Two electrons in a quartic double well, in one dimension

Two electrons (ħ = m = 1) move in the continuum on the whole line, in the potential v(x) = 0.25x⁴ − x² + 0.5x. They have the softened Coulomb repulsion w(r) = 0.5/√(r² + 0.0625). E is the lowest singlet, and E′ the lowest triplet.

Bounds, including those on orbital energies and Onsager's cost, are rounded outwards (lower ones down, upper ones up). Gaps come from the printed numbers.

Cutting the line at ±4 with Neumann conditions can only lower E, and v ≥ 46.000 outside. With one or two electrons out there, their repulsion dropped and the rest bounded as below, the energy is at least −0.737 + 46.000 = 45.263 or 2 × 46.000 = 92.000. So a lower bound for |x| < 4 holds on the whole line, up to 45.263.

Inside the cuts, orbitals 1 to 4 have energies of at least −0.737, 0.311, 1.182, 2.463. Dropping w gives E ≥ −2 × 0.737 = −1.474.

Onsager: w is positive definite, so the two electrons with countercharges 0.7 and 0.6 at −1.5 and −0.5 have energy ≥ 0, self-terms included. In place of their repulsion, v gains 0.7w(|x + 1.5|) + 0.6w(|x + 0.5|), at a cost of ½(2 + 0.7² + 0.6²)w(0) + 0.42w(1) ≤ 3.054. The new levels inside the cuts give E ≥ 2 × 0.473 − 3.054 = −2.108, worse than dropping w.

A preliminary trial state gives E ≤ −0.59. Bazley's inequality w ≥ P[P(w + c)⁻¹P]⁻¹P − c holds for any projection P and shift c > 0. If P keeps the orbital products with energy under the cutoff −0.59 + c, all others stay at or above −0.59, and a finite matrix gives the bound. For the orbitals (1,1) alone, ⟨w⟩ ≈ 0.980 would become 1/1.1295 − 0.15 ≈ 0.735 at c = 0.15. The cutoff −0.44 keeps one singlet and gives −0.738. The final trial state's main configurations in the first eight orbitals have these uncertified weights.
orbitals | energy | in that matrix's lowest state | in the final trial state
(1,1) | −2 × 0.737 = −1.474 | 1.0000 | 0.9100
(1,2) | −0.737 + 0.311 = −0.426 | left out | 0.0750
(2,2) | 2 × 0.311 = 0.622 | left out | 0.0049
(2,3) | 0.311 + 1.182 = 1.493 | left out | 0.0028
(1,4) | −0.737 + 2.463 = 1.726 | left out | 0.0023
(3,3) | 2 × 1.182 = 2.364 | left out | 0.0019
(1,3) | −0.737 + 1.182 = 0.445 | left out | 0.0011
all others | – | under 0.0005 | 0.0020

Rayleigh–Ritz with walls at ±4 gives upper bounds, and gaps are relative to w's effect, 0.883.
c | cutoff | Neumann states | lower | upper | gap | time
0.15 | −0.44 | 1 | −0.74 | −0.49 | 28% | 30 ms
2 | 1.41 | 4 | −0.618 | −0.556 | 7.0% | 30 ms
5 | 4.41 | 11 | −0.598 | −0.584 | 1.6% | 20 ms
15 | 14.41 | 38 | −0.5922 | −0.5905 | 0.19% | 30 ms
30 | 29.41 | 95 | −0.59166 | −0.59137 | 0.033% | 30 ms
At the fixed cutoff 14.41, c = 0.75 gives −0.60479, c = 7.5 gives −0.59353, c = 15 gives −0.59215 and c = 16.5 gives only the omitted states' 14.41 − 16.5 = −2.09. Altogether −0.59166 ≤ E ≤ −0.59137.

The same method encloses the other state.
state | bound without w (inside the cuts) | main orbitals and weight | lower | upper | minus E
lowest triplet | −0.426 | (1,2), 99% | −0.141301 | −0.141288 | [0.450069, 0.450372]

Other repulsions give:
w | E | E′ − E
0.05/√(r² + 0.0625) | [−1.37577, −1.37575] | [0.98025, 0.98029]
0.125/√(r² + 0.0625) | [−1.23310, −1.23305] | [0.88149, 0.88155]
0.25/√(r² + 0.0625) | [−1.00461, −1.00449] | [0.72467, 0.72481]
0.75/√(r² + 0.0625) | [−0.25900, −0.25867] | [0.25017, 0.25053]